A bound from hypervirial identities for a linear-plus-quartic potential in two dimensions

(a) A particle in two dimensions has H = −∇² + V with V = r⁴ + r/4 (ħ²/2m = 1). E₀ is its lowest energy. Bound E₀ from below using only the relations between the moments of an eigenstate.
(b) As in (a), with V = r⁴ + r/2.
(c) As in (a), with V = r⁴ + r.

Bounds are rounded outwards (lower ones down, upper ones up). Gaps and percentages come from the rounded numbers as printed.

(a) The ground state has no node, so work among radial states. Here ∇²ψ = ψ″ + ψ′/r, with weight r.

In an eigenstate the commutator of H with rⁿ⁺¹ d/dr averages to zero. Eliminating ψ′² by the equation of motion leaves E⟨rⁿ⟩ = ⟨rⁿV + rⁿ⁺¹V′/(2n + 2)⟩ − (n³/(4(n + 1)))⟨rⁿ⁻²⟩. A combination of these reads E⟨w⟩ = ⟨wU⟩, and if its weight w(r) is positive then E ≥ inf U.

Here
  n = 0: E = ⟨3r⁴ + 3r/8⟩
  n = 1: E⟨r⟩ = ⟨2r⁵ + 5r²/16 − 1/(8r)⟩
  n = 2: E⟨r²⟩ = ⟨5r⁶/3 + 7r³/24 − 2/3⟩
The weight w = r² − 3r + 3 = (r − 3/2)² + 3/4 gives wU = 5r⁶/3 − 6r⁵ + 9r⁴ + 7r³/24 − 15r²/16 + 9r/8 − 2/3 + 3/(8r), and
  r(r² − 3r + 3)(U − 1/4) = 5r⁷/3 − 6r⁶ + 9r⁵ + 7r⁴/24 − 19r³/16 + 15r²/8 − 17r/12 + 3/8 = (r − 1/2)²[(5/3)r³(r − 13/10)² + 43r³/30 + 17r²/6 + r/3 + 3/2] + 67r⁴/24 + r³/4 ≥ 0
so E₀ ≥ 1/4 = 0.25.

Add
  n = 3: E⟨r³⟩ = ⟨3r⁷/2 + 9r⁴/32 − 27r/16⟩
The weight w = r³ − 7r²/4 + 7/8 = r(r − 5/4)² + (3/4)(r − 25/24)² + 47/768 gives wU = 3r⁷/2 − 35r⁶/12 + 93r⁴/32 − 49r³/96 − 87r/64 + 7/6, and
  (8r³ − 14r² + 7)(U − 7/8) = 12r⁷ − 70r⁶/3 + 93r⁴/4 − 133r³/12 + 49r²/4 − 87r/8 + 77/24 = (r − 1/2)²[(r − 4/3)²(12r³ + 62r²/3 + 423r/32 + 231/32) + 1793r³/288 + 2627r²/864] + 35r²/48 + 43r/48 ≥ 0
so E₀ ≥ 7/8 > 0.87.

Upper bound. The mean energy of any trial state is at least E₀. The state ψ = e^(−a²r²/2) has ⟨rⁿ⁺²⟩/⟨rⁿ⟩ = (n + 2)/(2a²) and ⟨r⟩ = √π/(2a), and kinetic energy a². So ⟨H⟩ = a² + 2/a⁴ + √π/(8a), which has a minimum near a = 1.27, and a = 5/4 gives E₀ ≤ 25/16 + 512/625 + √π/10 < 2.56.

So 0.87 ≤ E₀ ≤ 2.56, a gap of 67% of the zero-point energy. Numerically (uncertified) E₀ ≈ 2.525. On the same scale the lower bounds 0.25 and 0.87 miss it by 90% and 66%, and the upper by 1.4%.

(b) Here
  n = 0: E = ⟨3r⁴ + 3r/4⟩
  n = 1: E⟨r⟩ = ⟨2r⁵ + 5r²/8 − 1/(8r)⟩
  n = 2: E⟨r²⟩ = ⟨5r⁶/3 + 7r³/12 − 2/3⟩
The weight w = r² − 3r + 3 = (r − 3/2)² + 3/4 gives wU = 5r⁶/3 − 6r⁵ + 9r⁴ + 7r³/12 − 15r²/8 + 9r/4 − 2/3 + 3/(8r), and
  r(r² − 3r + 3)(U − 1/2) = 5r⁷/3 − 6r⁶ + 9r⁵ + 7r⁴/12 − 19r³/8 + 15r²/4 − 13r/6 + 3/8 = (169/54)(r − 9/26)² + r²(r − 1/3)²[(5/3)r(r − 22/15)² + 266r/135 + 1565/324] + 443r³/1944 + 61r²/729 ≥ 0
so E₀ ≥ 1/2 = 0.5.

Add
  n = 3: E⟨r³⟩ = ⟨3r⁷/2 + 9r⁴/16 − 27r/16⟩
The weight w = r³ − 8r²/5 + 7/10 = r(r − 1)² + (2/5)(r − 5/4)² + 3/40 gives wU = 3r⁷/2 − 8r⁶/3 + 213r⁴/80 − 14r³/15 − 93r/80 + 16/15, and
  (10r³ − 16r² + 7)(U − 9/8) = 15r⁷ − 80r⁶/3 + 213r⁴/8 − 247r³/12 + 18r² − 93r/8 + 67/24 = (r − 1/2)²[(r − 1)²(15r³ + 55r²/3 + 25r/4 + 199/24) + 371r/48 + 23/8] + 67r²/96 + 37r/192 ≥ 0
so E₀ ≥ 9/8 = 1.125.

Upper bound. The state ψ = e^(−a²r²/2) has ⟨rⁿ⁺²⟩/⟨rⁿ⟩ = (n + 2)/(2a²) and ⟨r⟩ = √π/(2a), and kinetic energy a². So ⟨H⟩ = a² + 2/a⁴ + √π/(4a), which has a minimum near a = 1.28, and a = 4/3 gives E₀ ≤ 16/9 + 81/128 + 3√π/16 < 2.743.

So 1.125 ≤ E₀ ≤ 2.743, a gap of 60% of the zero-point energy. Numerically (uncertified) E₀ ≈ 2.7024. On the same scale the lower bounds 0.500 and 1.125 miss it by 81% and 58%, and the upper by 1.5%.

(c) Here
  n = 0: E = ⟨3r⁴ + 3r/2⟩
  n = 1: E⟨r⟩ = ⟨2r⁵ + 5r²/4 − 1/(8r)⟩
  n = 2: E⟨r²⟩ = ⟨5r⁶/3 + 7r³/6 − 2/3⟩
The weight w = r² − 3r + 3 = (r − 3/2)² + 3/4 gives wU = 5r⁶/3 − 6r⁵ + 9r⁴ + 7r³/6 − 15r²/4 + 9r/2 − 2/3 + 3/(8r), and
  r(r² − 3r + 3)(U − 2/3) = 5r⁷/3 − 6r⁶ + 9r⁵ + 7r⁴/6 − 53r³/12 + 13r²/2 − 8r/3 + 3/8 = (128/27)(r − 9/32)² + r²(r − 1/2)²[(5/3)r(r − 13/10)² + 43r/30 + 13/2] + 49r³/48 + 29r²/216 ≥ 0
so E₀ ≥ 2/3 > 0.666.

Add
  n = 3: E⟨r³⟩ = ⟨3r⁷/2 + 9r⁴/8 − 27r/16⟩
The weight w = r³ − 3r²/2 + 7/12 = (r − 1)²(r + 1/2) + 1/12 gives wU = 3r⁷/2 − 5r⁶/2 + 23r⁴/8 − 7r³/4 − 13r/16 + 1, and
  (12r³ − 18r² + 7)(U − 3/2) = 18r⁷ − 30r⁶ + 69r⁴/2 − 39r³ + 27r² − 39r/4 + 3/2 = (r − 1)²[(r − 1/3)²(18r³ + 18r² + 7r/4 + 67/6) + r/2 + 7/27] + 9r⁵/4 ≥ 0
so E₀ ≥ 3/2 = 1.5.

Upper bound. The state ψ = e^(−a²r²/2) has ⟨rⁿ⁺²⟩/⟨rⁿ⟩ = (n + 2)/(2a²) and ⟨r⟩ = √π/(2a), and kinetic energy a². So ⟨H⟩ = a² + 2/a⁴ + √π/(2a), which has a minimum near a = 1.31, and a = 4/3 gives E₀ ≤ 16/9 + 81/128 + 3√π/8 < 3.076.

So 1.500 ≤ E₀ ≤ 3.076, a gap of 52% of the zero-point energy. Numerically (uncertified) E₀ ≈ 3.0517. On the same scale the lower bounds 0.666 and 1.500 miss it by 78% and 51%, and the upper by 0.80%.